Is there a gap in a qubit chain with the move 1011 ↔ 1101?

Each site of an infinite chain has the states |0⟩, |1⟩, and H = Σhᵢ, where hᵢ acts on 4 consecutive sites as 2P₁ + P₂, with orthogonal projectors on
P₁: |1011⟩ + |1101⟩
P₂: |0110⟩
Bound Δ, the infimum of the positive spectrum over all finite defects and domain walls between zero-energy states.

Lower bounds on the levels εₘ are rounded down.

The moves conserve the count N(1). Up to period 3, the repeating patterns on which no term acts are 0, 1, 01 and 001.

On 5 sites, h₁+h₂ splits the strings on which it acts into connected classes:
00110 (and 1 more with this spectrum): 1
01011 01101 (and 1 more with this spectrum): [[1,1], [1,2]], characteristic polynomial x² − 3x + 1, eigenvalues (3 − √5)/2, (3 + √5)/2
10111 11011 11101: [[1,1,0], [1,2,1], [0,1,1]], eigenvalues 0, 1, 3

On 7 sites, h₁+h₂+h₃+h₄ has these lowest classes:
0001011 0001101 (and 3 more with this spectrum): [[1,1], [1,2]], characteristic polynomial x² − 3x + 1, eigenvalues (3 − √5)/2, (3 + √5)/2
0010111 0011011 0011101 (and 1 more with this spectrum): [[1,1,0], [1,3,1], [0,1,1]], characteristic polynomial (x − 1)(x² − 4x + 1), eigenvalues 2 − √3, 1, 2 + √3
0101111 0110111 0111011 0111101 (and 1 more with this spectrum): [[1,1,0,0], [1,3,1,0], [0,1,2,1], [0,0,1,1]], characteristic polynomial x⁴ − 7x³ + 14x² − 8x + 1, eigenvalues 0.173, 0.662, 2.21, 3.96
1010111 1011011 1011101 1101011 1101101 1110101: [[1,1,0,0,0,0], [1,4,1,1,0,0], [0,1,2,0,1,0], [0,1,0,2,1,0], [0,0,1,1,4,1], [0,0,0,0,1,1]], characteristic polynomial (x − 2)(x² − 5x + 3)(x³ − 7x² + 9x − 2), eigenvalues 0.281, (5 − √13)/2, 1.32, 2, …
1011111 1101111 1110111 1111011 1111101: [[1,1,0,0,0], [1,2,1,0,0], [0,1,2,1,0], [0,0,1,2,1], [0,0,0,1,1]], characteristic polynomial x(x² − 3x + 1)(x² − 5x + 5), eigenvalues 0, (3 − √5)/2, (5 − √5)/2, (3 + √5)/2, (5 + √5)/2

Lower bounds. Let εₘ be the least nonzero level of m consecutive terms with open ends. Terms more than 3 apart commute, so their products are ≥ 0, and ‖h‖ ≤ 2. Squaring the block and adding its translates, as Knabe did, then gives Δ ≥ (mεₘ − 3² × 2)/(m − 3), which no length below makes positive. A semidefinite program also looks for a γ for which H² − γH splits into positive m-term pieces and positive distant products, so Δ ≥ γ.
m | largest matrix | εₘ ≥ | in the class of | unknowns in the program | γ | seconds
4 | 6 | 0.1729 | 0101111 | 38 | fails (≈ −0.019) | 0.05
5 | 10 | 0.1133 | 01011111 | 111 | none | 0.08
6 | 15 | 0.0784 | 010111111 | 302 | none | 0.1
7 | 21 | 0.0570 | 0101111111 | – | not run | 0.07
8 | 35 | 0.0431 | 01011111111 | – | not run | 0.1
9 | 56 | 0.0337 | 010111111111 | – | not run | 0.2

Upper bounds. H maps a finite defect in such patterns only to other shapes and positions of it, and any positive level among these is at least Δ (z is the Bloch phase per step, tried at ±1). A search of hundreds of defects for low levels gave these examples:
- …000 10110011 000… and …000 11010011 000… form a closed class, which stays in place. On it H = [[3,1], [1,3]]. Here the lowest level is 2.
- …0101 1010… only hops, in steps of 2. On it H = 3 + z + z⁻¹. At z = −1 this is 1.
- …111 0 111… only hops, in steps of 1. On it H = 2 + z + z⁻¹. Its rank is 0 at z = −1 but 1 at z = 1. So a band rises continuously from zero, as about 1.0 times the squared change in wave number.

Hence Δ = 0, and no block of any length could give a positive bound.